Replacing the long-range repulsion in an 11-dot piece of the triangular lattice by a short-range lower bound

The dots, with one orbital each, lie on a triangular grid:

   1   2   3
 4   5   6   7
           8   9  10
                11

The 18 nearest-neighbour bonds are 1–2–3, 4–5–…–11, 1–4, 1–5, 2–5, 2–6, 3–6, 3–7, 6–8, 7–9 and 9–11. The Hamiltonian is H = −t Σ hᵢⱼ + U Σ nᵢ↑nᵢ↓ + Σ Vᵢⱼnᵢnⱼ, where hᵢⱼ = Σσ (c†ᵢσ cⱼσ + h.c.) hops along a bond. Here t = 1 and U = 8, so energies are in units of t. The last sum has each pair of dots once. At r spacings apart, Vᵢⱼ is 2/r rounded to 0.01.

E₀ is the lowest energy of this finite extended Hubbard model with four electrons. How much of the repulsion can a short-range model keep, while staying below it as an operator?

Bounds are rounded outwards (lower ones down, upper ones up), and the uniform repulsion W is rounded down. Errors come from the printed numbers.

Up to one-body terms the repulsion is ½Σᵢⱼ Vᵢⱼnᵢnⱼ, with Vᵢᵢ = U. Some of its rows are:
dot 1: 8.00, 2.00, 1.00, 2.00, 2.00, 1.15, 0.76, 0.76, 0.58, 0.46, 0.46
dot 2: 2.00, 8.00, 2.00, 1.15, 2.00, 2.00, 1.15, 1.00, 0.76, 0.58, 0.55
dot 3: 1.00, 2.00, 8.00, 0.76, 1.15, 2.00, 2.00, 1.15, 1.00, 0.76, 0.67
dot 4: 2.00, 1.15, 0.76, 8.00, 2.00, 1.00, 0.67, 0.76, 0.55, 0.44, 0.46
dot 5: 2.00, 2.00, 1.15, 2.00, 8.00, 2.00, 1.00, 1.15, 0.76, 0.55, 0.58
dot 6: 1.15, 2.00, 2.00, 1.00, 2.00, 8.00, 2.00, 2.00, 1.15, 0.76, 0.76

Put xᵢ = nᵢ − ρᵢ, with ρ = (0.41, 0.37, 0.26, 0.38, 0.38, 0.33, 0.35, 0.29, 0.4, 0.41, 0.42) rounded from the density of H's numerical ground state, so that Σxᵢ = 0; all eigenvalues below are on such neutral vectors. If V − W is positive semidefinite on them, dropping ½x·(V − W)x can only lower the energy. This is Onsager's argument, and it leaves the repulsion W and a one-body potential. The simpler model's ground state, tried in the full H, also gives an upper bound. A uniform on-site W can be as large as V's least eigenvalue, 5.233, whose charge pattern is (0.26, −0.35, 0.17, −0.01, −0.18, 0.53, −0.41, −0.25, 0.46, −0.09, −0.11). With W = 5.23, the dropped term's mean in H's numerical ground state is spread over V's eigenvectors as follows.

eigenvalue v | ⟨x²⟩ along it | ½(v − 5.23)⟨x²⟩
5.233 | 0.3324 | 0.0005
5.334 | 0.3192 | 0.017
5.594 | 0.3413 | 0.062
5.719 | 0.3216 | 0.079
6.004 | 0.3719 | 0.144
6.205 | 0.3163 | 0.154
6.507 | 0.2787 | 0.178
7.265 | 0.2184 | 0.222
8.839 | 0.1446 | 0.261
11.164 | 0.0699 | 0.207

A small semidefinite program then chooses, for each of three ranges, a W that is positive semidefinite on neutral vectors and makes that mean nearly least, and V − W ⪰ 0 is checked exactly after rounding. The longest-ranged W is not shown. The table has each entry where some W isn't 0.

dot or pair | V | W on-site | W up to one bond
1 | 8.00 | 5.66 | 6.81
2 | 8.00 | 4.91 | 6.21
3 | 8.00 | 5.27 | 6.69
4 | 8.00 | 5.56 | 7.10
5 | 8.00 | 5.47 | 6.56
6 | 8.00 | 4.93 | 6.31
7 | 8.00 | 5.27 | 6.26
8 | 8.00 | 5.55 | 6.14
9 | 8.00 | 5.19 | 6.59
10 | 8.00 | 5.90 | 6.96
11 | 8.00 | 5.90 | 7.07
1–2 | 2.00 | 0 | 0.63
1–4 | 2.00 | 0 | 1.03
1–5 | 2.00 | 0 | 0.81
2–3 | 2.00 | 0 | 0.66
2–5 | 2.00 | 0 | 0.52
2–6 | 2.00 | 0 | 0.46
3–6 | 2.00 | 0 | 0.62
3–7 | 2.00 | 0 | 0.68
4–5 | 2.00 | 0 | 0.95
5–6 | 2.00 | 0 | 0.59
6–7 | 2.00 | 0 | 0.57
6–8 | 2.00 | 0 | 0.57
7–8 | 2.00 | 0 | 0.53
7–9 | 2.00 | 0 | 0.58
8–9 | 2.00 | 0 | 0.56
9–10 | 2.00 | 0 | 0.92
9–11 | 2.00 | 0 | 0.95
10–11 | 2.00 | 0 | 1.13

Each interacting model's energy is certified by Cholesky factorization in every spin sector, in about 0.9 s. The best determinant found, which breaks spin symmetry with |n↑ − n↓| up to 0.40, gives −3.603, which is 0.695 above the last row's upper bound. Errors are measured from that bound, as shares of this correlation energy.

W | largest eigenvalue of V − W | dropped term's mean in H's state | Σ⟨nᵢ↑nᵢ↓⟩ in the simpler model | E₀ ≥ | E₀ ≤ | lower bound's error
none (Hartree) | 11.16 | 8.422 | 0.37 | −13.476 | −2.866 | 1321%
uniform on-site | 5.93 | 1.325 | 0.12 | −5.702 | −4.199 | 202%
on-site | 5.66 | 1.067 | 0.12 | −5.443 | −4.202 | 165%
up to one bond | 2.43 | 0.284 | 0.10 | −4.590 | −4.290 | 42%
up to two bonds | 0.24 | 0.082 | 0.10 | −4.382 | −4.298 | 12%
all of V | 0.00 | 0.000 | 0.10 | −4.299 | −4.298 | –

Cutting V off in the fluctuations x, while keeping the one-body potential, isn't safe. Taking U alone or U and the bonds' Vᵢⱼ as W leaves least eigenvalues of −2.77 and −3.09 in V − W, and gives energies of about −1.948 and −4.104, both above E₀.